Combining N-representability conditions on a budget: 10 electrons in 8 orbitals of the molecule N[SiH]=O with its H4–N–Si–O dihedral at 120°

The molecule H₃NOSi (SMILES N[SiH]=O), turned about its N–Si bond so that the dihedral H4–N–Si–O is 120° (from 180°). Bond lengths in Å: Si–O 1.50; N–H5 1.01. We keep 10 electrons in 8 atom-centred combinations of RHF/def2-SVP orbitals, and freeze the other 22. They are 1 = sp(Si→O), 2 = sp(O→Si), 3 = sp(N→H5), 4 = s(H5), 5 = p(N), 6 = p(O), 7 = p(Si), 8 = p′(O).

H = Σ h_pq E_pq + ½ Σ (pq|rs)(E_pq E_rs − δ_qr E_ps), where E_pq = a_p†a_q + b_p†b_q, and a and b annihilate up and down electrons. Our bounds are for this finite model, defined by these rounded integrals, with h_pq = h_qp, (pq|rs) = (qp|rs) = (rs|pq) and all others zero. Repulsion integrals under 4 were replaced by their mean field. All energies are in millihartree.
h11 = −3159, h22 = −5097, h33 = −3659, h44 = −2702, h55 = −3318, h66 = −4245, h77 = −2787, h88 = −4331, h12 = −603, h13 = 11, h14 = 20, h15 = −5, h16 = −96, h17 = 1, h18 = 5, h23 = −8, h24 = −16, h25 = −34, h26 = −31, h27 = 8, h28 = −6, h34 = −447, h35 = −8, h36 = 10, h37 = 62, h45 = −3, h46 = −6, h47 = 7, h48 = 4, h56 = 11, h57 = −15, h58 = −26, h67 = −5, h68 = −8, h78 = −90
(11|11) = 427, (11|22) = 452, (11|33) = 236, (11|44) = 189, (11|55) = 246, (11|66) = 390, (11|77) = 362, (11|88) = 385, (22|22) = 1013, (22|33) = 200, (22|44) = 169, (22|55) = 210, (22|66) = 721, (22|77) = 328, (22|88) = 761, (33|33) = 944, (33|44) = 535, (33|55) = 668, (33|66) = 188, (33|77) = 251, (33|88) = 182, (44|44) = 791, (44|55) = 398, (44|66) = 162, (44|77) = 199, (44|88) = 158, (55|55) = 644, (55|66) = 196, (55|77) = 258, (55|88) = 189, (66|66) = 683, (66|77) = 292, (66|88) = 653, (77|77) = 387, (77|88) = 296, (88|88) = 769
(12|12) = 21, (15|15) = 4, (16|16) = 29, (17|17) = 45, (18|18) = 15, (26|26) = 89, (28|28) = 98, (34|34) = 18, (35|35) = 66, (45|45) = 6, (68|68) = 35, (78|78) = 7
(11|12) = 41, (11|15) = −9, (11|57) = −4, (11|78) = 13, (22|12) = 42, (22|15) = −18, (22|16) = 7, (22|25) = 14, (22|26) = −4, (22|36) = −4, (22|56) = −4, (22|57) = −6, (22|58) = 6, (22|68) = 4, (33|12) = −4, (33|13) = −11, (33|14) = −5, (33|15) = −8, (33|16) = 17, (33|23) = 9, (33|25) = 13, (33|26) = 7, (33|37) = 9, (33|38) = −8, (33|56) = −5, (33|57) = −4, (33|58) = 7, (33|78) = −7, (44|13) = −6, (44|14) = −11, (44|16) = 13, (44|17) = −6, (44|18) = −5, (44|23) = 4, (44|25) = 4, (44|26) = 6, (44|34) = 32, (44|46) = 4, (44|48) = −4, (55|12) = −4, (55|13) = −5, (55|16) = 16, (55|23) = 5, (55|25) = 10, (55|26) = 7, (55|34) = −11, (55|38) = −4, (55|56) = −4, (55|58) = 5, (55|78) = −7, (66|12) = 27, (66|15) = −13, (66|16) = 7, (66|25) = 10, (66|35) = 4, (66|36) = −4, (66|56) = −4, (66|57) = −5, (66|58) = 5, (66|78) = −4, (77|12) = 18, (88|12) = 23, (88|15) = −14, (88|16) = 6, (88|25) = 11, (88|36) = −4, (88|56) = −4, (88|57) = −6, (88|58) = 7, (88|68) = 4, (88|78) = −9
(12|15) = −4, (12|78) = 7, (13|35) = −4, (16|26) = 21, (17|18) = 19, (17|28) = 21, (18|28) = 16, (35|45) = 5

What is the best lower bound on the energy E of the lowest singlet that we can find, if the conditions that we add to P, Q and G may cost 2500 in all? The variational 2-RDM (two-electron reduced density matrix) lower bound, or bootstrap, is a semidefinite program. Its unknowns are the one- and two-body moments (expectation values), and it minimizes ⟨H⟩ under conditions that the true state meets. The moments that it finds, the minimizer, need not be those of any state. They can be taken real, and averaged over spin rotations. We start with the sum rules ⟨N⟩ = 10, ⟨E_pq N⟩ = 10⟨E_pq⟩ and ⟨S²⟩ = 0, and with ⟨O†O⟩ ≥ 0 for every O that removes two electrons (the P condition), adds two (Q) or moves one (G).

For orbital 1, say, α1 = a1†a1, β1 = b1†b1, α1′ = 1 − α1, n1 = E11, m1 = 2 − n1, q1 = n1 − 1, S1 is its spin, and z1 and s1 project on zero and single occupation. A configuration lists the number of electrons in each orbital. The upper bound comes from a trial state, here the lowest singlet eigenvector, at −23781.434. Its main configurations, with their weights rounded down, are 02112211 12.8%, 11112202 12.5%, 02112202 12.4%, 11112211 7.9%, 02202202 7.6%, 11202202 7.5%. Numbers are computed in floating point unless they are called proved. Proved bounds are rounded outwards. Unproved energies and gains can be off by 1 in their last digit, as we round them so that they add up. Working uses the printed numbers, an expectation value given without working uses the unrounded moments, and a 0 may be a small number rounded.

P, Q and G give −23784.194, which leaves a gap of 2.760. We show a few of the moments, rounded, in units of 10⁻⁴. We mostly pick ones that differ a lot from the trial state's, or that a test below depends on.
moment | meaning | trial state | minimizer
m5 | holes in p(N) | 1013 | 1086
s4 | s(H5) singly occupied | 5497 | 5510
q3m5 | excess electrons in sp(N→H5) times holes in p(N) | 342 | 392
S3·S5 | spin correlation of sp(N→H5) and p(N) | 19 | 44
S4·S5 | spin correlation of s(H5) and p(N) | −21 | −44
E15 | an electron from p(N) to sp(Si→O) | 2675 | 2711
E35² | a pair from p(N) to sp(N→H5) | −87 | −184
Against the trial state, the minimizer changes the terms of H that move no electrons by −2.96. Among the others, it saves most on moving an electron from p(N) to sp(Si→O) (−0.78), then a pair from p(N) to sp(N→H5) (−0.64), then an electron from sp(N→H5) to p(Si) (−0.63).

Erdahl's T1 condition is ⟨O†O + OO†⟩ ≥ 0 for any sum O of products of three annihilators. The three-body terms cancel. T2 is like T1, but for products of a creator followed by two annihilators. The negative eigenvalues of the whole T1 matrix, over spin orbitals, add up to −753 in those units, with most weight on products of the orbitals 345 (8%), 478 (5%), 128 (5%) and 178 (4%). Those of T2 add up to −4953, led by 8†37 (2%), 8†78 (2%), 8†57 (2%) and 7†18 (2%).

To find the numbered tests, we scan thousands of simple inequalities at the minimizer, and pick a few that it breaks, favouring short ones with a large estimated gain.

(1) X = α3 + α4 − α5′ takes integer values, so X(X − 1) ≥ 0.
⟨½X(X − 1)⟩ = ⟨α5′ + α3α4 − α3α5′ − α4α5′⟩ = 543 + 9 − 355 − 202 = −5, which is impossible. The trial state gives 2.4.

(2) X = m5 − q3 − q4, or 4 less the electrons in sp(N→H5), s(H5) and p(N), takes integer values, so X² ≥ X.
⟨X⟩ = ⟨m5 − q3 − q4⟩ = 1086 − 2261 − (−2349) = 1174
⟨X²⟩ = ⟨2 + m5 − s3 − s4 + 2 z5 + 2 q3q4 − 2 q3m5 − 2 q4m5⟩ = 20000 + 1086 − 5525 − 5510 + 2(13) + 2(−4418) − 2(392) − 2(−338) = 1133
⟨½X(X − 1)⟩ = ½(1133) − ½(1174) = −20.5, which is impossible. The trial state gives 18.1.

(3) This tests the amplitude for moving an electron from s(H5) to p(Si) with the T1 operators u = a3a4b5 and v = a3b5a7, writing (u,v) for ⟨u†v + vu†⟩.
(u,u) = ⟨α3α4β5 + α3′α4′β5′⟩ = ⟨β5′ + α3α4 − α3β5′ − α4β5′⟩ = 543 + 9 − 384 − 172 = −4, which is already impossible
(v,v) = ⟨α3β5α7 + α3′β5′α7′⟩ = ⟨β5′ − α3β5′ + α3α7 − β5′α7⟩ = 543 − 384 + 1572 − 141 = 1590
(u,v) = ⟨−a7†a4α3 + a7†a4β5′⟩ = −60 + 14 = −46
For O = 20u + v, (O,O) = 400(−4) + 1590 + 40(−46) = −1850, which is impossible. The trial state gives 848.

(4) X = α3 + α4 − β5′ takes integer values, so X(X − 1) ≥ 0.
⟨½X(X − 1)⟩ = ⟨β5′ + α3α4 − α3β5′ − α4β5′⟩ = 543 + 9 − 384 − 172 = −4, which is impossible. The trial state gives 4.3. Mixing in 4/8.3 ≈ 48% of the trial state would repair it, so alone it can close at most that much of the gap.

Braces limit O to some orbitals. Three sets in braces give the orbitals for each of O's three factors. Doublet or quartet limits O to that spin. We can ask that a few orbitals have a positive reduced density matrix, with only the electron numbers and spins that the other orbitals can complete. Its higher moments are new unknowns, shared with any other condition on those orbitals.
A condition's cost is its number of Lagrange multipliers: one for an equation or inequality, and r(r + 1)/2 for each spin block with r rows, which makes 6304 for P, Q and G. Its least eigenvalue is that of its matrix at the current minimizer, in the moments' units, with a row for each distinct product of operators. Its gain is the rise in the bound when we add it and solve again. A density matrix has a row for each allowed state. Higher moments are chosen to make the least eigenvalue as large as possible, even where kept conditions share them.
These are the candidates, each tried on its own. Some come from the tests. The others are of types drawn at random, with any orbitals picked from many choices for a large estimated gain, at this minimizer or at the one with another candidate added.
condition | cost | least eigenvalue | gain
(a) (4) alone | 1 | – | 0.053
(b) T1 on {3}{5}{4,7} | 13 | −5.8 | 0.282
(c) quartet T2 on {3,4,5,7} | 300 | −7.3 | 0.158
(d) doublet T2 on {1,2,4,7,8}†{3,4}{3,7} | 630 | −12 | 0.094
(e) T1 on {3,4}{2,4,5}{1,3,5,7} | 808 | −13 | 0.666
(f) density matrix of {1,2,7,8} | 902 | −0.43 | 0.616
(g) T2 on {1,2,7,8}†{1,2}{2,5,8} | 1200 | −8.1 | 0.131
(h) T1 on {1,2,7,8}{1,2,7,8}{1,3,5,7} | 1411 | −17 | 0.328

Do the gains add? We try some pairs.
conditions | cost | sum of their gains | gain together
(a) and (c) | 301 | 0.211 | 0.178
(a) and (d) | 631 | 0.147 | 0.138
(a) and (f) | 903 | 0.669 | 0.617
(a) and (g) | 1201 | 0.184 | 0.182
(a) and (h) | 1412 | 0.381 | 0.343
(b) and (h) | 1424 | 0.610 | 0.551
(c) and (f) | 1202 | 0.774 | 0.710
(c) and (h) | 1711 | 0.486 | 0.466
(d) and (g) | 1830 | 0.225 | 0.209
(d) and (h) | 2041 | 0.422 | 0.452
(e) and (g) | 2008 | 0.797 | 0.859
(g) and (h) | 2611 | 0.459 | 0.348
Of these pairs, (g) and (h) overlap most, by 0.111. (e) and (g) help each other most, by 0.062.

These are all the combinations that fit the budget and leave no room for another candidate.
conditions | cost | sum of their gains | gain together
(a), (b), (c), (d) and (e) | 1752 | 1.253 | 0.735
(a), (b), (c), (d) and (f) | 1846 | 1.203 | 0.869
(a), (b), (c), (d) and (g) | 2144 | 0.718 | 0.514
(a), (b), (c), (d) and (h) | 2355 | 0.915 | 0.637
(a), (b), (c), (e) and (f) | 2024 | 1.775 | 1.070
(a), (b), (c), (e) and (g) | 2322 | 1.290 | 0.900
(a), (b), (c), (f) and (g) | 2416 | 1.240 | 0.860
(a), (b), (d), (e) and (f) | 2354 | 1.711 | 1.134
(a), (b), (e) and (h) | 2233 | 1.329 | 0.905
(a), (b), (f) and (h) | 2327 | 1.279 | 0.834
We keep (a), (b), (d), (e) and (f). Adding up the separate gains would have chosen (a), (b), (c), (e) and (f), and lost 0.064.

The gap is now 1.626. What is still wrong with the minimizer?
moment | meaning | trial state | minimizer
S3·S7 | spin correlation of sp(N→H5) and p(Si) | −51 | −71
S3·S8 | spin correlation of sp(N→H5) and p′(O) | −5 | 9
S4·S8 | spin correlation of s(H5) and p′(O) | −16 | −35
E15 | an electron from p(N) to sp(Si→O) | 2675 | 2701
E73 | an electron from sp(N→H5) to p(Si) | −1010 | −1058
Against the trial state, the minimizer changes the terms of H that move no electrons by −1.52. Among the others, it saves most on moving an electron from sp(N→H5) to p(Si) (−0.64), then an electron from p(N) to sp(Si→O) (−0.54), then an electron from p(N) to p(Si) (−0.34).

The negative eigenvalues of T1 add up to −369, led by 128 (5%), 478 (5%), 348 (5%) and 345 (4%). Those of T2 add up to −2843, led by 8†78 (2%), 4†34 (2%), 7†78 (2%) and 3†34 (2%).

T2′ extends T2 by letting each of its two squares add its own single annihilators, on any of the same orbitals, to O.
Leaving out each addition in turn would lose 0.000, 0.000, 0.106, 0.302 and 0.435. So T1 on {3}{5}{4,7}, for one, could now be dropped. For comparison, P, Q and G would leave 1.161 with all of T1 at a cost of 15792, or 0.028 with all of T2′ at a cost of 164856.

For the conditions that we kept, the Lagrange multipliers write H as a constant plus terms with nonnegative expectation values (a sum-of-squares certificate, too long to print). Rounding them and the trial state, checking in exact arithmetic and rounding the result outwards proves −23783.061 ≤ E ≤ −23781.434.
Evaluating the certificate in the trial state shows where the remaining gap is, rounded so as to add up: 0.055 in P, 0.394 in Q, 0.853 in G, 0.074 in doublet T2 on {1,2,4,7,8}†{3,4}{3,7}, 0.123 in T1 on {3,4}{2,4,5}{1,3,5,7} and 0.127 in the density matrix of {1,2,7,8}. The other conditions have under 0.001 each.